Hydrogen in a hard sphere with an electric field

In atomic units and without spin, H = ½p² − 1/r + 30z in the continuum ball r < 1, with ψ = 0 at its wall. Enclose E, the lowest level with L_z = 1. Levels are counted within that sector.

Bounds are rounded outwards (lower ones and floors down, upper ones up). Gaps come from the printed numbers.

Split off U = 30z, which is at least −30 in the ball. The rest separates, and local energies bound its first levels:
level | orbital | at least | with U = −30
1 | 2p | 8.22 | −21.78
2 | 3d | 14.96 | −15.04
3 | 4f | 22.89 | −7.11
4 | 3p | 27.47 | −2.53
5 | 5g | 32.03 | 2.03
6 | 4d | 39.31 | 9.31
7 | 6h | 42.37 | 12.37
8 | 5f | 52.39 | 22.39

Try f = r(1 − r)Y(1, 1), where Y(ℓ, m) are normalized spherical harmonics with Condon–Shortley signs.
  zY(1, 1) = r[(√5/5)Y(2, 1)], and ⟨r⟩ = 5/8.
With ⟨½p²⟩ = 21/2 and ⟨1/r⟩ = 7/4, E ≤ 10.5 − 1.75 ≤ 8.75, and the variance is 106.9. Temple's bound E ≥ ⟨H⟩ − variance/(ρ − ⟨H⟩) needs a floor ρ under level 2 but above ⟨H⟩, and −15.04 is too low.

To raise it, replace U by sU − 30(1 − s), so that every level rises with s. A floor ρ for one level then stays valid at larger s. There, each negative root of (H − ρ)v = μ(H − ρ)²v in a basis gives a floor ρ + 1/μ for one of the levels below (Lehmann). With 105 polynomials, and each s chosen beforehand from their Ritz values:
s | floor used | new floors, from level 1 | seconds, given the matrices
0.3 | 22.39 for level 8 | −13.62, −6.28, 1.81, 6.19, 11.01, 18.20, 21.38 | 0.005
0.4 | 21.38 for level 7 | −11.24, −3.49, 4.73, 8.97, 14.00, 21.12 | 0.005
0.6 | 21.12 for level 6 | −6.87, 1.86, 10.46, 14.39, 19.92 | 0.005
0.8 | 19.92 for level 5 | −2.93, 6.89, 15.95, 19.62 | 0.005
0.9 | 19.62 for level 4 | −1.08, 9.29, 18.59 | 0.004
1 | 18.59 for level 3 | 0.69, 11.61 | 0.005
With ρ = 11.61 as the floor for level 2, the single function f gives about 8.750 − 106.9/2.86, so E ≥ −29. Two orthogonal functions, each normalized, do better:
function | row of H | row of H² | coefficient
r(1 − r)Y(1, 1) | 8.75, 8.66 | 183.50, 233.83 | 5
r²(1 − r)Y(2, 1) | 8.66, 16.50 | 233.83, 601.96 | −2
That mixture has ⟨H⟩ ≈ 111.55/29 ≈ 3.85, ⟨H²⟩ ≈ 2318.74/29 ≈ 79.96 and variance 65.1, so −4.6 ≤ E ≤ 3.9.

Lehmann's lower bound is Temple's for the best mixture. Here it and Ritz's upper bound use polynomials in r, x, y and z that vanish at the wall, and Δ ≈ 10.9 is the distance to level 2.
degree | functions | Lehmann from 11.61 | Ritz | gap/Δ | seconds, given the matrices
2 | 1 | −29 | 9 | 3.5 | 0.004
3 | 3 | −2.3 | 3.2 | 0.50 | 0.004
4 | 6 | 0.39 | 1.34 | 0.087 | 0.003
5 | 10 | 0.66 | 0.82 | 0.015 | 0.003
6 | 15 | 0.692 | 0.712 | 0.0018 | 0.004
8 | 28 | 0.69840 | 0.69872 | 2.9e-5 | 0.004
10 | 45 | 0.6986383 | 0.6986428 | 4.1e-7 | 0.005
The first floor, −15.04, is below E itself.

The best function has ⟨z⟩ ≈ −0.419 (f has 0), and its largest weights are 0.4723 on Y(1, 1), 0.4006 on Y(2, 1), 0.1110 on Y(3, 1), 0.0149 on Y(4, 1) and 0.0011 on Y(5, 1) (uncertified).

Scaling the applied field:
factor | steps in s | level 2's floor before | after | lower | upper
0.1 | 1 | 11.96 | 14.94 | 8.1268 | 8.1269
0.3 | 2 | 5.96 | 14.72 | 7.3833 | 7.3834
0.7 | 4 | −6.04 | 13.41 | 4.1502 | 4.1503
1 | 6 | −15.04 | 11.61 | 0.6986 | 0.6987
1.3 | 6 | −24.04 | 9.19 | −3.3221 | −3.3220